Raising a lower bound a few operators at a time: one B–O σ bond and one O–H σ bond of the molecule CB(O)O with its O4–H9 bond stretched to 1.10 Å

The molecule CH₅BO₂ (SMILES CB(O)O, with its heavy atoms numbered from the left), with its O4–H9 bond stretched from 0.96 to 1.10 Å. Bond lengths in Å: B–O4 1.36. We keep 4 electrons in 4 localized RHF/cc-pVDZ orbitals, and freeze the other 28. Filled in the mean field: 1 = σ(B–O4), 2 = σ(O4–H9). Empty: 3 = σ*(O4–H9), 4 = σ*(B–O4).

Let a_p and b_p remove an up and a down electron from orbital p, and E_pq = a_p†a_q + b_p†b_q. Then H = Σ h_pq E_pq + ½ Σ (pq|rs) (E_pq E_rs − δ_qr E_ps) is defined by these rounded integrals, with h_pq = h_qp and (pq|rs) = (qp|rs) = (rs|pq). Any others are set to zero. That can drop small repulsion integrals, apart from their mean field, which we add to h. With that and the rounding, this H is only a model of the active space. Energies are in millihartree.
h11 = −3046, h22 = −2674, h33 = −1695, h44 = −1328, h12 = −283, h13 = −31, h14 = 370, h23 = −389, h24 = 22, h34 = 29
(11|11) = 885, (11|22) = 563, (11|33) = 491, (11|44) = 657, (22|22) = 766, (22|33) = 666, (22|44) = 441, (33|33) = 660, (33|44) = 391, (44|44) = 570
(12|12) = 39, (13|13) = 29, (14|14) = 141, (23|23) = 181, (24|24) = 15, (34|34) = 14
(11|12) = 9, (11|13) = −21, (11|14) = −145, (11|23) = 166, (11|24) = −15, (11|34) = 26, (22|12) = 54, (22|13) = 32, (22|14) = −119, (22|23) = 87, (22|24) = −3, (22|34) = 12, (33|12) = 30, (33|13) = 23, (33|14) = −104, (33|23) = 10, (33|24) = 3, (33|34) = 17, (44|13) = −16, (44|14) = −50, (44|23) = 113, (44|24) = −13, (44|34) = 20
(12|13) = 30, (12|14) = −11, (12|23) = 12, (12|24) = −14, (12|34) = −15, (13|14) = 5, (13|23) = −7, (13|24) = −13, (13|34) = −15, (14|23) = −67, (14|24) = −10, (14|34) = −12, (23|34) = 8, (24|34) = 11

E₀ is the lowest energy of this finite-basis H for 4 electrons with total spin 0. ⟨H⟩ is linear in the moments γ_pq = ⟨E_pq⟩ and Γ(pq|rs) = ⟨E_pq E_rs⟩ − δ_qr γ_ps, the spin-free one- and two-electron reduced density matrices (RDMs). As H is real, we can take the state to be real, with γ_pq = γ_qp and Γ(pq|rs) = Γ(rs|pq) = Γ(qp|sr). Minimizing ⟨H⟩ over all values of the moments that meet a chosen set of necessary conditions is a semidefinite program, and gives a lower bound (the variational 2-RDM method, or bootstrap).

Our operators are the excitations E_pq, the triplet excitations M_pq = √6 b_p†a_q, the singlet pairs S_pq = b_q a_p + b_p a_q, the triplet pairs T_pq = √6 a_q a_p, the hole pairs S† and T†, and c_p = √2 a_p and c†. The square roots only clear fractions. Averaging a state over all directions of its spin leaves γ and Γ unchanged, so we always do so, for trial states too. Then γ and Γ determine the averages of our operators' products. Normal ordering gives
⟨E_pq†E_rs⟩ = δ_pr γ_qs + Γ(qp|rs)
⟨M_pq†M_rs⟩ = 3δ_pr γ_qs − Γ(qp|rs) − 2Γ(qs|rp)

The N-representability conditions that we impose are:
- Sum rules, two for the number of electrons and one for the total spin: Σ γ_pp = 4, Σ_r Γ(pq|rr) = 3γ_pq and Σ_r Γ(pr|rq) = 0.
- Box bounds: 0 ≤ γ_pp ≤ 2, 0 ≤ Γ(pp|qq) ≤ 4, and any other γ is within ±1 and Γ within ±2.
- ⟨A†A⟩ ≥ 0 for each single operator A above.
- The square O†O has ⟨O†O⟩ ≥ 0 for every real combination O of the operators in a chosen basis, so that their moment matrix ⟨A†B⟩ is positive semidefinite. It has a block for each type of operator, and the constant 1 counts as type E. Complete blocks give the P (S, T), Q (S†, T†) and G (E, M) conditions.

This H is small enough to diagonalize, so we do that first. To make a trial state, we take the main kets of the exact lowest state, and optimize and round their amplitudes. This trial state, which we don't normalize, gives an upper bound. In its kets, pq creates the singlet pair a_p†b_q† + a_q†b_p†, and pp creates a_p†b_p†.
ψ = 500|11 22⟩ − 57|11 33⟩ − 26|22 44⟩ + 9|14 23⟩ − 8|12 33⟩ − 6|22 33⟩ − 5|11 23⟩ − 4|12 34⟩ − 4|12 44⟩ − 3|11 44⟩ + 3|33 44⟩ + |14 33⟩ − |22 34⟩
Its energy is U ≈ −7649.202, and its correlation energy, counted from its first ket, is 34. The orbitals hold 1.99, 1.97, 0.03 and 0.01 electrons. By the gap we mean U minus the lower bound, and by a gain or loss a rise or fall of the lower bound. We also solve with complete blocks beforehand, and use that bound and E₀ to judge our progress and decide when to stop.

We start with these operators in the basis:
Complete blocks: S, T
The bound is then −7898.4.

At each step we look for single operators or small groups that would rule out the current minimizer, and shortlist them, mainly by cheap estimates that use ψ. We try each candidate by solving again, and keep the one that raises the bound most per operator. Those that we show or work through are picked afterwards: the winner, and a sample that favours large gains and violations. Choices are made before rounding, and ties or very near ties are broken arbitrarily. Gains, losses and computed bounds follow from the rounded gaps, so a very small gain or loss shows as zero. Moments, matrix entries, weights and other diagnostics are each rounded from unrounded values, so they can disagree in the last digits, or show as zero when small. Numbers are computed in floating point unless they are called proved. Proved bounds are rounded outwards, and the windows between them come from the printed numbers, as do percentages. By the minimizer we mean the optimal moments, taken near their analytic centre if they aren't unique.

In tables, O combines the new operators, and perhaps some already in the basis, so that its square has a negative average at the minimizer.

Steps 1 to 10, showing only what we keep:
step | gap | add | O | ⟨O†O⟩ | in ψ | gain
1 | 249.2 | S11†, S12† | S11† − S12† | −5.4 | 0.02 | 107.2
2 | 142.0 | S22† | S11† + S22† | −7.6 | 0.08 | 64.3
3 | 77.7 | S13† | S12† + S13† | −0.45 | 0.009 | 26.9
4 | 50.8 | E14, E23, E32, E41 | E14 − E23 − 0.4 E32 + 0.3 E41 | −0.54 | 0.20 | 32.4
5 | 18.35 | S23† | S11† + S23† | −0.46 | 0.015 | 4.96
6 | 13.39 | S33† | S22† + 0.6 S11† + 0.1 S33† | −0.054 | 0.0073 | 3.42
7 | 9.97 | S14† | S14† − 0.9 S22† | −0.20 | 0.046 | 3.60
8 | 6.37 | E22 | E23 + 0.12 E32 − 0.06 E41 + 0.03 E22 | −0.0029 | 0.0030 | 0.65
9 | 5.72 | S44† | S11† + 0.07 S44† + 0.04 S33† | −0.015 | 0.0045 | 0.93
10 | 4.79 | S24† | S11† − S24† | −0.22 | 0.038 | 0.89

The dual solution is a certificate: it writes ⟨H⟩ as the bound plus nonnegative terms, such as weighted squares. A term's slack is its value in ψ, so the slacks add up to the gap and show where the bound, or ψ, falls short. In a tight certificate, an operator's square can therefore have a large weight only if the operator nearly annihilates ψ. A certificate's split into squares isn't unique, so squares that we quote in different places can come from different splits. If a square averages to −v at the minimizer, forcing it up to zero should raise the bound by about kv²/2, where k is its stiffness. A new operator often gains more than that, since it allows other squares too. One extra solve gives the stiffness of every square: 1/k = gᵀ(∇²Φ)⁻¹g, where g is the gradient of that average with respect to the independent moments, and Φ = −μ Σ log det is the interior-point solver's barrier, summed over the blocks and scalar inequalities, at the central path's point with μ = gap/200.

Step 11. The gap is 3.90. We try 22 candidates, and show 9.
Slack in each block or other part of the certificate, leaving out any that rounds to zero: E 0.59, S 1.29, S† 1.10, T 0.92.
Terms with most slack, taking at most one from each block: the square of S13† + 0.38 S12† − 0.2 S11† + 0.08 S14† + … with weight 130 has 0.8; the square of S34 + 0.32 S44 + 0.22 S24 + 0.14 S33 + … with weight 163 has 0.5; the square of T23 + 0.53 T14 + 0.36 T34 − 0.23 T13 + … with weight 124 has 0.44.
(a) The minimizer has Γ(11|23) = −0.046 (−0.035 in ψ; coefficient 332 in ⟨H⟩, counting every term with this moment) and Γ(14|22) = 0.005 (−0.001 in ψ; coefficient −238 in ⟨H⟩). For A = E14, B = E23, C = E11 and D = E22,
⟨A†A⟩ = γ44 + Γ(14|41) = 0.0120
⟨A†B⟩ = Γ(14|32) = −0.0162, ⟨B†B⟩ = γ33 + Γ(23|32) = 0.0313
⟨A†C⟩ = γ14 + Γ(11|14) = −0.0086, ⟨B†C⟩ = Γ(11|23) = −0.0462, ⟨C†C⟩ = γ11 + Γ(11|11) = 3.975
⟨A†D⟩ = Γ(14|22) = 0.0054, ⟨B†D⟩ = γ23 + Γ(22|23) = −0.0393, ⟨C†D⟩ = Γ(11|22) = 3.9271, ⟨D†D⟩ = γ22 + Γ(22|22) = 3.938
So O = A + 0.6B + 0.3C − 0.3D has ⟨O†O⟩ = −0.0018, against 0.0083 in ψ.
Adding E11 would give the enlarged matrix the lowest eigenvalue −0.0041, whose eigenvector's square has stiffness 42000, which suggests a gain of 0.35. It gains 0.67.
(b) For A = M22 and B = M11,
⟨A†A⟩ = 3γ22 − 3Γ(22|22) = 0.004
⟨A†B⟩ = −Γ(11|22) − 2Γ(12|21) = −0.0101, ⟨B†B⟩ = 3γ11 − 3Γ(11|11) = 0.006
So O = A + 0.9B has ⟨O†O⟩ = −0.0093, against 0.0076 in ψ.
Adding M11 and M22 would give eigenvalue −0.0048 and stiffness 16000, so we expect 0.18. They gain 0.11.
(c) The minimizer has Γ(24|42) = −0.0105 (−0.0073 in ψ; coefficient 15 in ⟨H⟩) and Γ(44|44) = 0.0090 (0.0057 in ψ). For A = M22 and B = M44,
⟨A†A⟩ = 3γ22 − 3Γ(22|22) = 0.004
⟨A†B⟩ = −Γ(22|44) − 2Γ(24|42) = 0.0101, ⟨B†B⟩ = 3γ44 − 3Γ(44|44) = 0.004
So O = A − B has ⟨O†O⟩ = −0.012, against 0.012 in ψ.
Adding M22 and M44 would give eigenvalue −0.0057 and stiffness 8400, so we expect 0.14. They gain 0.11.
Gains from other candidates: E13 → 0.02; E21, E24 and E31 → 0.60; E31 → 0.18; E44 → 0.54; M33 and M44 → 0.11; S34† → 0.45.
We keep E11, which counts the electrons in σ(B–O4).

Step 12. The gap is 3.23. We try 22 candidates.
As a check, we then solve for each operator not yet in block E, with these gains: the constant → 0.20; E12 → 0.10; E13 → 0.00; E21 → 0.00; E24 → 0.04; E31 → 0.16; E33 → 0.23; E34 → 0.03; E42 → 0.09; E43 → 0.00; E44 → 0.13.
And for each not yet in block S†: S34† → 0.25.
The best of these is also the best of our candidates. We keep S34†, which puts a singlet pair into σ*(O4–H9) and σ*(B–O4). To see why S12† and S34† go together, note that S12†|14 23⟩ = S34†|11 22⟩ and S12†|12 34⟩ = −2 S34†|11 22⟩. In ψ, |14 23⟩, |12 34⟩ and |11 22⟩ have amplitudes 9, −4 and 500, so they cancel in S12† − 0.034 S34†. Its square averages to 0.0013 in ψ, against 0.0036 for S12† alone. The new certificate has S34† in the square of S12† + 0.72 S13† + 0.39 S23† − 0.05 S34† + …, with weight 51, and its cross terms with S34† supply −5.6 of the coefficient −26 of Γ(13|24) in ⟨H⟩.

Step 13. The gap is 2.983. We try 22 candidates, and show 11.
(a) The minimizer has Γ(23|44) = 0.005 (0.000 in ψ; coefficient 226 in ⟨H⟩) and Γ(23|23) = −0.231 (−0.224 in ψ; coefficient 181 in ⟨H⟩). For A = E23, B = E44, C = E32 and D = E41,
⟨A†A⟩ = γ33 + Γ(23|32) = 0.03128
⟨A†B⟩ = Γ(23|44) = 0.00466, ⟨B†B⟩ = γ44 + Γ(44|44) = 0.0179
⟨A†C⟩ = Γ(23|23) = −0.2309, ⟨B†C⟩ = Γ(23|44) = 0.0047, ⟨C†C⟩ = γ22 + Γ(23|32) = 1.972
⟨A†D⟩ = Γ(14|23) = 0.0856, ⟨B†D⟩ = γ14 + Γ(14|44) = 0.004, ⟨C†D⟩ = Γ(14|32) = −0.015, ⟨D†D⟩ = γ11 + Γ(14|41) = 1.99
So O = A − 0.3B + 0.12C − 0.04D has ⟨O†O⟩ = −0.00069, against 0.0023 in ψ.
Adding E44 would give eigenvalue −0.0012 and stiffness 180000, so we expect 0.13. It gains 0.231.
(b) The minimizer has Γ(44|44) = 0.0086 (0.0057 in ψ) and Γ(24|42) = −0.0093 (−0.0073 in ψ; coefficient 15 in ⟨H⟩). For A = M44 and B = M22,
⟨A†A⟩ = 3γ44 − 3Γ(44|44) = 0.002
⟨A†B⟩ = −Γ(22|44) − 2Γ(24|42) = 0.0091, ⟨B†B⟩ = 3γ22 − 3Γ(22|22) = 0.004
So O = A − 0.9B has ⟨O†O⟩ = −0.011, against 0.010 in ψ.
Adding M22 and M44 would give eigenvalue −0.0061 and stiffness 9900, so we expect 0.18. They gain 0.156.
(c) The minimizer has Γ(24|42) = −0.0093 (−0.0073 in ψ; coefficient 15 in ⟨H⟩). For A = E24 and B = E41,
⟨A†A⟩ = γ44 + Γ(24|42) = 0
⟨A†B⟩ = Γ(14|24) = 0.022, ⟨B†B⟩ = γ11 + Γ(14|41) = 1.99
So O = A − 0.01B has ⟨O†O⟩ = −0.00024, against 0.00036 in ψ.
Adding E24 would give eigenvalue −0.00053 and stiffness 33000, so we expect 0.005. It gains 0.026.
Gains from other candidates: the constant → 0.230; E13, E24 and E34 → 0.230; E31 → 0.129; E33 → 0.190; E34 → 0.047; M11 and M33 → 0.165; M11 and M44 → 0.069; M22 and M33 → 0.069.
We keep E44, which counts the electrons in σ*(B–O4).

Step 14. The gap is 2.752. We try 22 candidates, and show 7.
The minimizer has Γ(24|42) = −0.0091 (−0.0073 in ψ; coefficient 15 in ⟨H⟩). For A = E24, B = E14 and C = E41,
⟨A†A⟩ = γ44 + Γ(24|42) = 0
⟨A†B⟩ = Γ(14|42) = −0.0006, ⟨B†B⟩ = γ44 + Γ(14|41) = 0.011
⟨A†C⟩ = Γ(14|24) = 0.022, ⟨B†C⟩ = Γ(14|14) = −0.121, ⟨C†C⟩ = γ11 + Γ(14|41) = 1.99
So O = A − 0.2B − 0.02C has ⟨O†O⟩ = −0.00037, against 0.00054 in ψ.
Adding E24 would give eigenvalue −0.00064 and stiffness 49000, so we expect 0.010. It gains 0.029.
Other candidates:
add | lowest eigenvector of the enlarged matrix | eigenvalue −v | eigenvector's square in ψ | k | kv²/2 | gain
E13 | 0.7 E13 + 0.7 E23 − 0.3 E14 + 0.08 E32 + … | −0.0015 | 0.00036 | 33000 | 0.037 | 0.044
E31 | E23 − 0.2 E14 + 0.1 E32 − 0.015 E31 + … | −0.00041 | 0.00029 | 940000 | 0.079 | 0.127
E42 | E14 + 0.2 E23 + 0.05 E41 − 0.012 E42 + … | −0.00026 | 0.00025 | 1400000 | 0.047 | 0.088
M11, M33 | 0.7 M33 − 0.7 M11 | −0.0057 | 0.0058 | 8700 | 0.14 | 0.139
M11, M44 | 0.8 M44 + 0.6 M11 | −0.0032 | 0.0016 | 11000 | 0.056 | 0.049
M22, M44 | 0.7 M44 − 0.7 M22 | −0.0056 | 0.0057 | 9300 | 0.15 | 0.122
We keep E31, which moves an electron from σ(B–O4) to σ*(O4–H9). The new certificate has E31 in the square of E23 − 0.35 E14 + 0.13 E32 − 0.01 E31 + …, with weight 415, and its cross terms with E31 supply −8.4 of the coefficient −14 of Γ(13|23) in ⟨H⟩.

Step 15. The gap is 2.625. We try 21 candidates, and show 9.
Terms with most slack: the square of S13† + 0.62 S12† + 0.1 S14† + 0.07 S23† + … with weight 125 has 0.7; the square of S34 + 0.71 S24 − 0.22 S33 + 0.19 S23 + … with weight 90 has 0.44; the square of T23 + 0.81 T14 − 0.14 T13 − 0.11 T24 + … with weight 164 has 0.40.
The minimizer has Γ(11|33) = 0.048 (0.055 in ψ). For A = M11 and B = M33,
⟨A†A⟩ = 3γ11 − 3Γ(11|11) = 0.004
⟨A†B⟩ = −Γ(11|33) − 2Γ(13|31) = 0.0087, ⟨B†B⟩ = 3γ33 − 3Γ(33|33) = 0.003
So O = A − B has ⟨O†O⟩ = −0.010, against 0.012 in ψ.
Adding M11 and M33 would give eigenvalue −0.0054 and stiffness 8400, so we expect 0.12. They gain 0.121.
Other candidates:
add | eigenvector | −v | in ψ | k | kv²/2 | gain
E13 | 0.8 E13 + 0.6 E23 − 0.3 E14 + 0.07 E32 + … | −0.0025 | 0.00075 | 32000 | 0.10 | 0.136
E42 | E14 + 0.06 E41 + 0.05 E23 − 0.013 E42 + … | −0.00031 | 0.00028 | 1300000 | 0.062 | 0.110
M11, M22 | 0.7 M11 + 0.7 M22 | −0.0023 | 0.0041 | 20000 | 0.053 | 0.057
M14, M41 | M14 − 0.06 M41 | −0.0013 | 0.0012 | 9500 | 0.008 | 0.007
M22, M33 | 0.7 M33 + 0.7 M22 | −0.0034 | 0.0016 | 11000 | 0.064 | 0.056
M22, M44 | 0.8 M44 − 0.7 M22 | −0.0061 | 0.0057 | 10000 | 0.19 | 0.165
M23, M32, M41 | M23 − 0.1 M32 + 0.021 M41 | −0.0042 | 0.0027 | 16000 | 0.14 | 0.133
M33, M44 | 0.7 M44 + 0.7 M33 | −0.0023 | 0.0041 | 21000 | 0.056 | 0.060
We keep E13, which moves an electron from σ*(O4–H9) to σ(B–O4). Since E13 puts an electron into the nearly full σ(B–O4), it nearly annihilates ψ, and its square averages to only 0.0011 there. The new certificate has E13 in the square of E13 + 0.41 E23 − 0.25 E14 − 0.07 E44 + …, with weight 77, and its cross terms with E13 supply −11 of the coefficient −32 of Γ(13|44) in ⟨H⟩.

Step 16. The gap is 2.489. We try 22 candidates, and show 8.
Slack by part: E 0.40, S 0.67, S† 0.95, T 0.47.
(a) The minimizer has Γ(14|14) = −0.121 (−0.103 in ψ; coefficient 141 in ⟨H⟩). For A = E14, B = E23, C = E41 and D = E42,
⟨A†A⟩ = γ44 + Γ(14|41) = 0.01107
⟨A†B⟩ = Γ(14|32) = −0.01505, ⟨B†B⟩ = γ33 + Γ(23|32) = 0.0304
⟨A†C⟩ = Γ(14|14) = −0.1215, ⟨B†C⟩ = Γ(14|23) = 0.0849, ⟨C†C⟩ = γ11 + Γ(14|41) = 1.992
⟨A†D⟩ = Γ(14|24) = 0.0235, ⟨B†D⟩ = Γ(23|24) = 0.005, ⟨C†D⟩ = γ12 + Γ(14|42) = 0.00, ⟨D†D⟩ = γ22 + Γ(24|42) = 1.96
So O = A + 0.37B + 0.05C − 0.013D has ⟨O†O⟩ = −0.00026, against 0.00060 in ψ.
Adding E42 would give eigenvalue −0.00057 and stiffness 270000, so we expect 0.044. It gains 0.106.
(b) The minimizer has Γ(23|23) = −0.2274 (−0.2244 in ψ; coefficient 181 in ⟨H⟩) and γ33 = 0.0288 (0.0292 in ψ). For A = M23 and B = M32,
⟨A†A⟩ = 3γ33 − 2Γ(22|33) − Γ(23|32) = 0.0778
⟨A†B⟩ = −3Γ(23|23) = 0.6821, ⟨B†B⟩ = 3γ22 − 2Γ(22|33) − Γ(23|32) = 5.906
So O = A − 0.12B has ⟨O†O⟩ = −0.00086, against 0.0022 in ψ.
Adding M23 and M32 would give eigenvalue −0.00093 and stiffness 9500, so we expect 0.004. They gain 0.004.
(c) The minimizer has Γ(44|44) = 0.0087 (0.0057 in ψ) and Γ(22|44) = 0.009 (0.013 in ψ). For A = M44 and B = M22,
⟨A†A⟩ = 3γ44 − 3Γ(44|44) = 0.002
⟨A†B⟩ = −Γ(22|44) − 2Γ(24|42) = 0.0087, ⟨B†B⟩ = 3γ22 − 3Γ(22|22) = 0.004
So O = A − 0.9B has ⟨O†O⟩ = −0.010, against 0.010 in ψ.
Adding M22 and M44 would give eigenvalue −0.0059 and stiffness 8400, so we expect 0.15. They gain 0.116.
Gains from other candidates: E24 → 0.068; E24 and E42 → 0.195; M11 and M33 → 0.120; M11 and M44 → 0.051; M22, M34 and M44 → 0.151.
We keep E42, which moves an electron from σ(O4–H9) to σ*(B–O4).

Step 17. The gap is 2.383. We try 20 candidates, and show 7.
add | eigenvector | −v | in ψ | k | kv²/2 | gain
E24 | 0.7 E24 − 0.7 E13 − 0.1 E14 + 0.07 E23 + … | −0.0027 | 0.0018 | 46000 | 0.17 | 0.089
M11, M22 | 0.7 M11 + 0.7 M22 | −0.00088 | 0.0041 | 34000 | 0.013 | 0.014
M14, M32, M41 | M14 − 0.06 M41 + 0.02 M32 | −0.0049 | 0.0018 | 20000 | 0.24 | 0.218
M14, M41 | M14 − 0.06 M41 | −0.0024 | 0.0013 | 11000 | 0.032 | 0.031
M22, M33 | 0.7 M33 + 0.7 M22 | −0.0041 | 0.0017 | 12000 | 0.10 | 0.089
M22, M44 | 0.7 M44 − 0.7 M22 | −0.0053 | 0.0057 | 7900 | 0.11 | 0.092
M33, M44 | 0.7 M44 + 0.7 M33 | −0.00090 | 0.0041 | 33000 | 0.013 | 0.014
We keep E24, which moves an electron from σ*(B–O4) to σ(O4–H9). Since E24 takes an electron from the nearly empty σ*(B–O4), it nearly annihilates ψ, and its square averages to only 0.0005 there. The new certificate has E24 in the square of E13 − 0.8 E23 + 0.64 E14 − 0.32 E24 + …, with weight 59, and its cross terms with E24 supply 30 of the coefficient 58 of γ34 in ⟨H⟩.

Step 18. The gap is 2.294. We try 22 candidates, and show 11.
(a) The minimizer has Γ(12|34) = 0.016 (0.011 in ψ; coefficient −30 in ⟨H⟩) and Γ(12|43) = −0.0005 (0.0013 in ψ; coefficient −30 in ⟨H⟩). For A = E34, B = E12, C = E21 and D = E43,
⟨A†A⟩ = γ44 + Γ(34|43) = 0.007
⟨A†B⟩ = Γ(12|43) = −0.0005, ⟨B†B⟩ = γ22 + Γ(12|21) = 0.008
⟨A†C⟩ = Γ(12|34) = 0.016, ⟨B†C⟩ = Γ(12|12) = 0.007, ⟨C†C⟩ = γ11 + Γ(12|21) = 0.026
⟨A†D⟩ = Γ(34|34) = 0.007, ⟨B†D⟩ = Γ(12|34) = 0.016, ⟨C†D⟩ = Γ(12|43) = 0.000, ⟨D†D⟩ = γ33 + Γ(34|43) = 0.027
So O = A + 0.9B − 0.7C − 0.6D has ⟨O†O⟩ = −0.022, against 0.0079 in ψ.
Adding E12, E21, E34 and E43 would give eigenvalue −0.0086 and stiffness 10000, so we expect 0.37. They gain 0.447.
(b) The minimizer has Γ(22|44) = 0.008 (0.013 in ψ) and Γ(44|44) = 0.0081 (0.0057 in ψ). For A = M44 and B = M22,
⟨A†A⟩ = 3γ44 − 3Γ(44|44) = 0.003
⟨A†B⟩ = −Γ(22|44) − 2Γ(24|42) = 0.0077, ⟨B†B⟩ = 3γ22 − 3Γ(22|22) = 0.004
So O = A − 0.9B has ⟨O†O⟩ = −0.0076, against 0.010 in ψ.
Adding M22 and M44 would give eigenvalue −0.0044 and stiffness 9200, so we expect 0.089. They gain 0.092.
(c) The minimizer has Γ(11|33) = 0.047 (0.055 in ψ). For A = M11 and B = M33,
⟨A†A⟩ = 3γ11 − 3Γ(11|11) = 0.004
⟨A†B⟩ = −Γ(11|33) − 2Γ(13|31) = 0.0078, ⟨B†B⟩ = 3γ33 − 3Γ(33|33) = 0.003
So O = A − B has ⟨O†O⟩ = −0.0086, against 0.012 in ψ.
Adding M11 and M33 would give eigenvalue −0.0046 and stiffness 14000, so we expect 0.15. They gain 0.148.
Gains from other candidates: the constant → 0.021; E12, E21 and E34 → 0.202; E12 and E43 → 0.071; E21 and E34 → 0.082; E21, E34 and E43 → 0.176; E33 → 0.021; M14, M32 and M41 → 0.213; M23, M32 and M41 → 0.144.
We keep E12, E21, E34 and E43. The new certificate has E21 in the square of E34 + 0.9 E12 − 0.54 E23 − 0.51 E21 + …, with weight 40, and its cross terms with E21 supply 22 of the coefficient 24 of Γ(12|23) in ⟨H⟩.

Step 19. The gap is 1.847. We try 14 candidates, and show 7.
Terms with most slack: the square of S13† + 0.58 S12† + 0.2 S24† + 0.15 S14† + … with weight 119 has 0.61; the square of T14 + 0.98 T23 − 0.12 T24 − 0.12 T13 + … with weight 98 has 0.28; the square of E23 + 0.57 E13 − 0.52 E24 − 0.52 E34 + … with weight 103 has 0.26.
add | eigenvector | −v | in ψ | k | kv²/2 | gain
M11, M12, M44 | 0.7 M44 + 0.7 M11 − 0.2 M12 | −0.0027 | 0.0014 | 16000 | 0.058 | 0.050
M11, M22, M33, M44 | 0.5 M33 − 0.5 M44 − 0.5 M11 + 0.5 M22 | −0.0037 | 0.0032 | 3800 | 0.026 | 0.024
M11, M33 | 0.7 M33 − 0.7 M11 | −0.0017 | 0.0058 | 12000 | 0.017 | 0.014
M14, M23, M32, M41 | 0.7 M14 − 0.7 M23 + 0.1 M32 − 0.06 M41 | −0.020 | 0.0032 | 3200 | 0.64 | 0.688
M14, M32, M41 | M14 − 0.06 M41 + 0.022 M32 | −0.0043 | 0.0019 | 21000 | 0.19 | 0.182
M22, M33 | 0.8 M33 + 0.7 M22 | −0.0018 | 0.0016 | 15000 | 0.024 | 0.023
M23, M32 | M23 − 0.1 M32 | −0.00093 | 0.0020 | 12000 | 0.005 | 0.005
We keep M14, M23, M32 and M41. Note that M14|22 44⟩ = −M41|11 22⟩. These kets have amplitudes −26 and 500 in ψ, so they cancel in M14 − 0.052 M41. Its square averages to 0.00079 in ψ, against 0.017 for M14 alone. The new certificate has M41 in the square of M14 − 0.46 M23 + 0.06 M32 − 0.06 M41, with weight 57, and its cross terms with M41 supply −6.4 of the coefficient −26 of Γ(13|24) in ⟨H⟩.

Step 20. The gap is 1.159. We try 20 candidates, and show 6.
Terms with most slack: the square of E34 + 0.93 E12 − 0.61 E23 − 0.53 E21 + … with weight 60 has 0.28; the square of T14 + 0.93 T23 − 0.19 T24 − 0.13 T34 + … with weight 93 has 0.25.
add | eigenvector | −v | in ψ | k | kv²/2 | gain
1 | 0.6 E23 + 0.3 E11 + 0.3 E44 − 0.6 + … | −0.00059 | 0.00026 | 1100000 | 0.19 | 0.196
E33 | 0.6 E23 + 0.4 E11 − 0.4 E22 − 0.3 E33 + … | −0.0014 | 0.00034 | 130000 | 0.13 | 0.196
M11, M33 | 0.7 M23 + 0.5 M33 − 0.4 M11 − 0.3 M14 + … | −0.0014 | 0.0029 | 9200 | 0.009 | 0.015
M11, M33, M44 | 0.6 M23 − 0.5 M11 + 0.4 M33 − 0.4 M44 + … | −0.0021 | 0.0025 | 11000 | 0.024 | 0.037
M31 | 0.7 M14 − 0.7 M23 + 0.09 M32 − 0.012 M31 + … | −0.00064 | 0.00040 | 190000 | 0.039 | 0.029
M33 | 0.7 M14 − 0.7 M23 − 0.3 M33 + 0.08 M32 + … | −0.00018 | 0.0016 | 23000 | <0.001 | 0.000
We keep the constant.

With 30 operators added, the bound is −7650.165 and the gap is 0.963. We stop here, because little is left to gain in this way.

To judge what completing one block would gain, we can add up kv²/2 over the negative eigenvectors that it would have at the last minimizer:
block | lowest eigenvalue | Σ kv²/2 | gain
E | 0 | 0 | 0.000
M | −0.0047 | 0.15 | 0.320
T† | 0 | 0 | 0.000
Completing every block, which gives all of P, Q and G, would leave a gap of 0.643. Adding the T1 and T2 conditions as well, ⟨O†O + OO†⟩ ≥ 0 for every cubic O, would leave 0.092.

To see which of the first 18 choices still matter, we take each out of the final basis in turn:
operators | gain when added | loss if removed now
S11†, S12† | 107.2 | 1.617
S22† | 64.3 | 1.082
S13† | 26.9 | 0.014
E14, E23, E32, E41 | 32.4 | 38.1
S23† | 4.96 | 0.090
S33† | 3.42 | 1.169
S14† | 3.60 | 0.079
E22 | 0.65 | 0.146
S44† | 0.93 | 0.448
S24† | 0.89 | 0.020
E11 | 0.67 | 0.239
S34† | 0.25 | 0.016
E44 | 0.231 | 0.169
E31 | 0.127 | 0.304
E13 | 0.136 | 0.485
E42 | 0.106 | 0.195
E24 | 0.089 | 0.287
E12, E21, E34, E43 | 0.447 | 0.999

The sum-of-squares certificate for the conditions that we chose, rounded to rational numbers and verified in exact arithmetic, proves E₀ ≥ −7650.165. These are some of its main squares:
weight | operator | slack
614 | E14 − 0.16 E23 + 0.08 E44 + 0.06 E41 + … | 0.09
407 | E23 + 0.26 E11 + 0.18 E44 − 0.55 + … | 0.13
111 | M14 − 0.24 M23 − 0.06 M41 + 0.04 M32 | 0.07
92 | S33 − 0.27 S23 + 0.18 S44 + 0.11 S22 + … | 0.03
67 | S11† + 0.44 S22† − 0.44 S14† + 0.23 S23† + … | 0.05
44 | S22† + 0.34 S12† + 0.16 S13† + 0.11 S33† + … | 0.01
Note that E14|22 44⟩ = E41|11 22⟩. These kets have amplitudes −26 and 500 in ψ, so they cancel in E14 + 0.052 E41. Its square averages to 0.0040 in ψ, against 0.0093 for E14 alone.

With the trial state, we have proved −7650.165 ≤ E₀ ≤ −7649.201, a window of 0.964, or 2.8% of ψ's correlation energy. Our earlier diagonalization gave E₀ ≈ −7649.293, so the lower bound is off by 0.872 and the upper by 0.092.